The hyperfine ground state of a manganese ion with 21 nuclei

A spin 5/2, S₁, has H = Σ A S₁·I (model values, MHz) with 1 × ⁵⁵Mn (I = 5/2, A = 24), 6 × ¹⁹F (I = 1/2, A = 2), 4 × ¹H (I = 1/2, A = −1), 6 × ¹⁹F (I = 1/2, A = −12) and 4 × ¹H (I = 1/2, A = −15). Bound the lowest energy E₀.

Bounds are rounded outwards (lower ones down, upper ones up), term by term in the sums for δ. Errors come from the printed bounds.

E₀ is at least the sum of the minima of H's parts, and for spins a ≤ b a dot product lies between −a(b+1) and ab. Nucleus by nucleus, E₀ ≥ −24×(5/2)×(5/2 + 1) − 6×2×(1/2)×(5/2 + 1) − 4×1×(5/2)×(1/2) − 6×12×(5/2)×(1/2) − 4×15×(5/2)×(1/2) = −401.

Call the groups' total spins S₂ to S₆. A star of bonds has no sign problem, so by Perron–Frobenius the ground state has each at its largest size, K = 5/2 for S₂, 6×1/2 = 3 for S₃, 4×1/2 = 2 for S₄, 6×1/2 = 3 for S₅ and 4×1/2 = 2 for S₆. Lieb–Mattis gives its total spin, S = |5/2 + 3 − 2 − 3 − 2 − 5/2| = 4. The collinear state gives E₀ ≤ −(5/2)×(24×5/2 + 2×3 + 1×2 + 12×3 + 15×2) = −335, and group by group E₀ ≥ −24×(5/2)×(5/2 + 1) − 2×(5/2)×(3 + 1) − 1×(5/2)×2 − 12×(5/2)×3 − 15×(5/2)×2 = −400.

Slice the couplings into nested layers, each with one coupling to a sum of spins S(…):
  22 S₁·S₂ ≥ −22×(5/2)×(5/2 + 1) = −192.5
  2 S₁·S(2,3) ≥ −2×(5/2)×(11/2 + 1) = −32.5
  −S₁·S₄ ≥ −1×(5/2)×2 = −5
  −12 S₁·S₅ ≥ −12×(5/2)×3 = −90
  −15 S₁·S₆ ≥ −15×(5/2)×2 = −75
So E₀ ≥ −395.

The negative couplings give at least −170, and the positive ones can be treated better. Split S₁ into 5 spins 1/2, and minimize each alone. For spin 1/2 and A > 0 the ground state has every group up and the central spin down, mixed with single flip-flops. Its energy is −ΣAK/2 − δ, where the secular equation reads δ = Σ A²K/(2ΣAK + 2δ − A). Here 2ΣAK = 132 and A²K = 24²×5/2 = 1440, 2²×3 = 12. The right side falls with δ, so upper and lower bounds alternate, starting from half the largest A:
  δ ≤ 12 gives δ ≥ 1440/132 + 12/154 ≥ 10.9 + 0.07 = 10.97
  δ ≥ 10.97 gives δ ≤ 1440/129.94 + 12/151.94 ≤ 11.09 + 0.08 = 11.17
  δ ≤ 11.17 gives δ ≥ 1440/130.34 + 12/152.34 ≥ 11.048 + 0.078 = 11.126
  δ ≥ 11.126 gives δ ≤ 1440/130.252 + 12/152.252 ≤ 11.056 + 0.079 = 11.135
So E₀ ≥ −170 − 5×(132/4 + 11.135) = −390.675.

From above, couple spins of sizes a and b to c (a ⊗ b → c), step by step. In a coupled state Sᵢ acts as gᵢS(X) (projection theorem), with g = 1 at first. Joining X to Y adds the energy G times the product S(X)·S(Y), where G = Σ A gᵢgⱼ over the bonds between them:
  Align S(1,5,6) to 15/2: g = 4/15 for spin 2, 1/3 for spin 5/2 and 2/5 for spin 3, inner bonds −12×7.5 − 15×5 = −165.
  S(1,5,6) with S₂, 15/2 ⊗ 5/2 → 5: product (30 − 63.75 − 8.75)/2 = −21.25, G = 24×(1/3) = 8, energy −170; g scales by (63.75 − 21.25)/30 = 17/12 and −5/12.
  S(1,2,5,6) with S₄, 5 ⊗ 2 → 7: product (56 − 30 − 6)/2 = 10, G = −1×(17/36) = −17/36, energy −85/18; g scales by (30 + 10)/56 = 5/7 and 2/7.
  S(1,2,4,5,6) with S₃, 7 ⊗ 3 → 4: product (20 − 56 − 12)/2 = −24, G = 2×(85/252) = 85/126, energy −340/21.
So E₀ ≤ −165 − 170 − 85/18 − 340/21 < −355.91, with S = 4.

Diagonalizing 2698 states certifies −365.66 ≤ E₀ ≤ −365.65 MHz. Measured from the upper end, and relative to the 30.65 that it gains below the collinear state, the errors are 115% for nuclei, 112% for groups, 95.8% for layers, 82% for δ and 32% for the coupled state. At total Sᶻ = 4, ⟨Sᶻ⟩ ≈ 1.916 for S₁, −1.804 for S₂, −2.336 for S₃, 1.938 for S₄, 2.583 for S₅ and 1.704 for S₆, which add up to it apart from rounding.